A Robin wall in a quadratic-plus-quartic potential

(a) A particle on x > 0, with ψ′(0) = −(1/4)ψ(0), has H = −d²/dx² + V with V = 4x⁴ − x²/2 (ħ²/2m = 1). Enclose its lowest energy E₀.
(b) As in (a), with V = 4x⁴ − 2x².

Bounds are rounded outwards (lower ones down, upper ones up). Gaps and percentages come from the rounded numbers as printed.

(a) The energy is ∫(ψ′² + Vψ²) − (1/4)ψ(0)². Completing the square with any W gives ∫((ψ′ + Wψ)² + Uψ²), with U = V + W′ − W², plus a boundary term. The boundary term is (W(0) − 1/4)ψ(0)², so W(0) = 1/4 gives E₀ ≥ inf U.

For W = 1/4, U = 4x⁴ − x²/2 − 1/16, and
  U + 1/8 = 4x⁴ − x²/2 + 1/16 = (x² − 1/4)² + 3x⁴ ≥ 0
so E₀ ≥ −1/8 > −0.13.

With W = 1/4 + ax, inf U is largest near a = 1.18. For W = 1/4 + x, U = 4x⁴ − x²/2 + 1 − (x² + x/2 + 1/16), and
  U − 9/16 = 4x⁴ − 3x²/2 − x/2 + 3/8 = (x − 1/2)²(4x² + 4x + 3/2) ≥ 0
so E₀ ≥ 9/16 > 0.56.

With W = 1/4 + ax + bx², inf U is largest near a = 1.05 and b = 0.897. For W = 1/4 + 17x/16 + 15x²/16, U = 4x⁴ − x²/2 + 15x/8 + 17/16 − (225x⁴/256 + 255x³/128 + 409x²/256 + 17x/32 + 1/16), and
  U − 19/20 = x(x − 3/4)²(799x/256 + 1377/512) + (741/4096)(x − 1/2)² + 97x/8192 + 391/81920 ≥ 0
so E₀ ≥ 19/20 = 0.95.

Upper bound. In this form of the energy a trial state needs no condition at 0. Take ψ = (1 + 4x)φ with φ = e^(−3x), so that ψ′/φ = 1 − 12x. Averaging over the normalized φ², ⟨xⁿ⁺¹⟩/⟨xⁿ⟩ = (n + 1)/6, so ⟨x⟩ = 1/6, ⟨x²⟩ = 1/18, ⟨x³⟩ = 1/36, ⟨x⁴⟩ = 1/54, ⟨x⁵⟩ = 5/324 and ⟨x⁶⟩ = 5/324. Then
  norm = ⟨16x² + 8x + 1⟩ = 8/9 + 4/3 + 1 = 29/9
  kinetic = ⟨144x² − 24x + 1⟩ = 8 − 4 + 1 = 5
  potential = ⟨64x⁶ + 32x⁵ − 4x⁴ − 4x³ − x²/2⟩ = 80/81 + 40/81 − 2/27 − 1/9 − 1/36 = 137/108
Also ψ(0)²/∫φ² = 6, so E₀ ≤ (5 + 137/108 − 3/2)/(29/9) = 515/348 < 1.48.

Take ψ = (1 + 3x + 10x²)φ with φ = e^(−4x), so that ψ′/φ = −40x² + 8x − 1. Averaging over the normalized φ², ⟨xⁿ⁺¹⟩/⟨xⁿ⟩ = (n + 1)/8, so ⟨x⟩ = 1/8, ⟨x²⟩ = 1/32, ⟨x³⟩ = 3/256, ⟨x⁴⟩ = 3/512, ⟨x⁵⟩ = 15/4096, ⟨x⁶⟩ = 45/16384, ⟨x⁷⟩ = 315/131072 and ⟨x⁸⟩ = 315/131072. Then
  norm = ⟨100x⁴ + 60x³ + 29x² + 6x + 1⟩ = 75/128 + 45/64 + 29/32 + 3/4 + 1 = 505/128
  kinetic = ⟨1600x⁴ − 640x³ + 144x² − 16x + 1⟩ = 75/8 − 15/2 + 9/2 − 2 + 1 = 43/8
  potential = ⟨400x⁸ + 240x⁷ + 66x⁶ − 6x⁵ − 21x⁴/2 − 3x³ − x²/2⟩ = 7875/8192 + 4725/8192 + 1485/8192 − 45/2048 − 63/1024 − 9/256 − 1/64 = 12985/8192
Also ψ(0)²/∫φ² = 8, so E₀ ≤ (43/8 + 12985/8192 − 2)/(505/128) = 40633/32320 < 1.26.

So 0.95 ≤ E₀ ≤ 1.26, a gap of 25% of the height above the sum of min V and the bare contact level (1.23). Numerically (uncertified) E₀ ≈ 1.153. On the same scale the lower bounds −0.13, 0.56 and 0.95 miss it by 104%, 48% and 17%, and the upper bounds 1.48 and 1.26 by 27% and 8.7%.

(b) The boundary term is (W(0) − 1/4)ψ(0)², so W(0) = 1/4 gives E₀ ≥ inf U.

For W = 1/4, U = 4x⁴ − 2x² − 1/16, and
  U + 1/3 = 4x⁴ − 2x² + 13/48 = 4(x² − 1/4)² + 1/48 ≥ 0
so E₀ ≥ −1/3 > −0.34.

With W = 1/4 + ax, inf U is largest near a = 0.879. For W = 1/4 + x, U = 4x⁴ − 2x² + 1 − (x² + x/2 + 1/16), and
  U − 1/20 = 4x⁴ − 3x² − x/2 + 71/80 = 4(x² − 5/12)² + (1/3)(x − 3/4)² + 1/180 ≥ 0
so E₀ ≥ 1/20 = 0.05.

With W = 1/4 + ax + bx², inf U is largest near a = 0.657 and b = 1.03. For W = 1/4 + 2x/3 + x², U = 4x⁴ − 2x² + 2x + 2/3 − (x⁴ + 4x³/3 + 17x²/18 + x/3 + 1/16), and
  U − 55/96 = 3x⁴ − 4x³/3 − 53x²/18 + 5x/3 + 1/32 = (x − 3/4)²(3x² + 19x/6 + 5/144) + (1/12)(x − 3/8)² ≥ 0
so E₀ ≥ 55/96 > 0.57.

Upper bound. Take ψ = (1 + 4x)φ with φ = e^(−3x), so that ψ′/φ = 1 − 12x. Averaging over the normalized φ², ⟨xⁿ⁺¹⟩/⟨xⁿ⟩ = (n + 1)/6, so ⟨x⟩ = 1/6, ⟨x²⟩ = 1/18, ⟨x³⟩ = 1/36, ⟨x⁴⟩ = 1/54, ⟨x⁵⟩ = 5/324 and ⟨x⁶⟩ = 5/324. Then
  norm = ⟨16x² + 8x + 1⟩ = 8/9 + 4/3 + 1 = 29/9
  kinetic = ⟨144x² − 24x + 1⟩ = 8 − 4 + 1 = 5
  potential = ⟨64x⁶ + 32x⁵ − 28x⁴ − 16x³ − 2x²⟩ = 80/81 + 40/81 − 14/27 − 4/9 − 1/9 = 11/27
Also ψ(0)²/∫φ² = 6, so E₀ ≤ (5 + 11/27 − 3/2)/(29/9) = 211/174 < 1.22.

Take ψ = (1 + 7x/2 + 10x²)φ with φ = e^(−4x), so that ψ′/φ = −40x² + 6x − 1/2. Averaging over the normalized φ², ⟨xⁿ⁺¹⟩/⟨xⁿ⟩ = (n + 1)/8, so ⟨x⟩ = 1/8, ⟨x²⟩ = 1/32, ⟨x³⟩ = 3/256, ⟨x⁴⟩ = 3/512, ⟨x⁵⟩ = 15/4096, ⟨x⁶⟩ = 45/16384, ⟨x⁷⟩ = 315/131072 and ⟨x⁸⟩ = 315/131072. Then
  norm = ⟨100x⁴ + 70x³ + 129x²/4 + 7x + 1⟩ = 75/128 + 105/128 + 129/128 + 7/8 + 1 = 549/128
  kinetic = ⟨1600x⁴ − 480x³ + 76x² − 6x + 1/4⟩ = 75/8 − 45/8 + 19/8 − 3/4 + 1/4 = 45/8
  potential = ⟨400x⁸ + 280x⁷ − 71x⁶ − 112x⁵ − 121x⁴/2 − 14x³ − 2x²⟩ = 7875/8192 + 11025/16384 − 3195/16384 − 105/256 − 363/1024 − 21/128 − 1/16 = 1835/4096
Also ψ(0)²/∫φ² = 8, so E₀ ≤ (45/8 + 1835/4096 − 2)/(549/128) = 5561/5856 < 0.95.

So 0.57 ≤ E₀ ≤ 0.95, a gap of 34% of the height above the sum of min V and the bare contact level (1.12). Numerically (uncertified) E₀ ≈ 0.806. On the same scale the lower bounds −0.34, 0.05 and 0.57 miss it by 102%, 68% and 21%, and the upper bounds 1.22 and 0.95 by 37% and 13%.